Borromean windows of AAAAB and its parts, in hollow wells

Particles move in the three-dimensional continuum at zero total momentum, with H = Σkᵢpᵢ² + gΣxᵢⱼ v(rᵢⱼ), p = −i∇ and v(r) = −r exp(−r). Here k = ħ²/2m is 1 for A and 1/4 for B, and x is 1.3 for AA and 1 for AB. Like particles are bosons. For AAA, AAB, AAAA, AAAB and AAAAB, numbered as written, bound the critical g above which H has negative spectrum. Which can be bound while none of their parts is?

Bounds are rounded outwards (lower ones down, upper ones up), which can only narrow a proved window. The table's ratios come from the printed bounds, and are also rounded outwards.

Counting nodes at zero energy shows that p² + gv first binds at g₀ ∈ [0.67668, 0.67669]. So a pair binds at g₀(kᵢ + kⱼ)/x, which is in [1.0410, 1.0411] for AA and [0.8458, 0.8459] for AB.
If the kinetic energy T is at least Σaᵢⱼpᵢⱼ², with each pᵢⱼ conjugate to rᵢⱼ, then H ≥ 0 for g ≤ g₀ min(a/x). The naive shares (kᵢ + kⱼ)/(number of bodies − 1) drop each pair's overall motion, and Hall and Post's (kᵢ + kⱼ)(mᵢ + mⱼ)/Σm do not. Better still, take a simplex with squared edges Dᵢⱼ, put (Dⱼₗ − Dᵢₗ)/2Dᵢⱼ of each spectator's pₗ into pᵢⱼ, match T whenever pᵢ = −pⱼ and the rest vanish, and tune D until a is nearly proportional to x. Shares and their equations are exact rationals, used unrounded, and decimals of a/x are rounded down. In the other direction, a trial state has negative energy above g = ⟨T⟩/⟨−Σxv⟩.

AAA. For AA, the naive a/x = 10/13 gives 0.5205, and Hall and Post's 40/39 gives 0.6940. A Gaussian with ⟨r²⟩ ≈ 32.5 has ⟨T⟩ ≤ 0.2773 and ⟨Σxv⟩ ≤ −0.2711, so its energy is negative from g = 1.0229.

AAB. For AA and AB, the naive a/x = (10/13, 5/8) gives 0.4229, and Hall and Post's (20/39, 25/24) gives only 0.3470. Edges D₁₂ = 25 and D₁₃ = 18 give p₁₂ = (p₁ − p₂)/2 and p₁₃ = (p₁ − p₃)/2 − (7/36)p₂. Matching needs
a₁₂ + 0.9645 a₁₃ ≈ 2
(1/4) a₁₂ + 1.0934 a₁₃ ≈ 1.25
so T ≈ 1.151 p₁₂² + 0.8800 (p₁₃² + p₂₃²). Now a/x ≥ (0.8855, 0.8800), and nothing binds up to 0.5954. A Gaussian with ⟨r²⟩ ≈ (40.0, 29.5) has ⟨T⟩ ≤ 0.1990 and ⟨Σxv⟩ ≤ −0.2256, so its energy is negative from g = 0.8821.

AAAA. For AA, the naive a/x = 20/39 gives 0.3470, and Hall and Post's 10/13 gives 0.5205. A Gaussian with ⟨r²⟩ ≈ 32.5 has ⟨T⟩ ≤ 0.4159 and ⟨Σxv⟩ ≤ −0.5423, so its energy is negative from g = 0.7670.

AAAB. For AA and AB, the naive a/x = (20/39, 5/12) gives 0.2819, and Hall and Post's (0.4395, 25/28) gives 0.2974. Edges D₁₂ = 14 and D₁₄ = 10 give p₁₂ = (p₁ − p₂)/2 and p₁₄ = (p₁ − p₄)/2 − (1/5)(p₂ + p₃). Matching needs
(3/2) a₁₂ + (49/50) a₁₄ = 2
(1/2) a₁₂ + (59/50) a₁₄ = 5/4
so T = (227/256) (p₁₂² + p₁₃² + p₂₃²) + (175/256) (p₁₄² + p₂₄² + p₃₄²). Now a/x ≥ (0.6820, 0.6835), and nothing binds up to 0.4614. A Gaussian with ⟨r²⟩ ≈ (38.2, 28.0) has ⟨T⟩ ≤ 0.3217 and ⟨Σxv⟩ ≤ −0.4707, so its energy is negative from g = 0.6835.

AAAAB. For AA and AB, the naive a/x = (5/13, 5/16) gives 0.2114, and Hall and Post's (5/13, 25/32) gives 0.2602. Edges D₁₂ = 45 and D₁₅ = 32 give p₁₂ = (p₁ − p₂)/2 and p₁₅ = (p₁ − p₅)/2 − (13/64)(p₂ + p₃ + p₄). Matching needs
2 a₁₂ + 0.9888 a₁₅ ≈ 2
(3/4) a₁₂ + 1.2644 a₁₅ ≈ 1.25
so T ≈ 0.7234 (p₁₂² + p₁₃² + p₁₄² + p₂₃² + p₂₄² + p₃₄²) + 0.5595 (p₁₅² + p₂₅² + p₃₅² + p₄₅²). Now a/x ≥ (0.5564, 0.5595), and nothing binds up to 0.3765. A Gaussian with ⟨r²⟩ ≈ (37.0, 27.1) has ⟨T⟩ ≤ 0.4497 and ⟨Σxv⟩ ≤ −0.8056, so its energy is negative from g = 0.5583.

Sums of correlated Gaussians (their number and time in brackets) give upper bounds. The last column is the critical g relative to the g at which one of the cluster's pairs first binds, so it is at most 1.
cluster | critical g ≥ | ≤, small basis | ≤, large basis | ratio
AAA | 0.6940 | 0.8295 (8, 0.2 s) | 0.8285 (32, 3.3 s) | [0.666, 0.796]
AAB | 0.5954 | 0.7155 (8, 0.2 s) | 0.7121 (32, 1 s) | [0.703, 0.842]
AAAA | 0.5205 | 0.6608 (6, 0.8 s) | 0.6599 (28, 20 s) | [0.499, 0.634]
AAAB | 0.4614 | 0.5898 (6, 0.2 s) | 0.5858 (28, 5.9 s) | [0.545, 0.693]
AAAAB | 0.3765 | 0.4946 (6, 2.4 s) | 0.4930 (28, 40 s) | [0.445, 0.583]
AAA is bound with no bound part for 0.8285 < g ≤ 1.0410. AAB is bound with no bound part for 0.7121 < g ≤ 0.8458. AAAA is bound with no bound part for 0.6599 < g ≤ 0.6940. AAAB is bound with no bound part for 0.5858 < g ≤ 0.5954. AAAAB has negative spectrum before any pair does, but AAAB is only excluded up to 0.4614, so which of them binds first is undecided.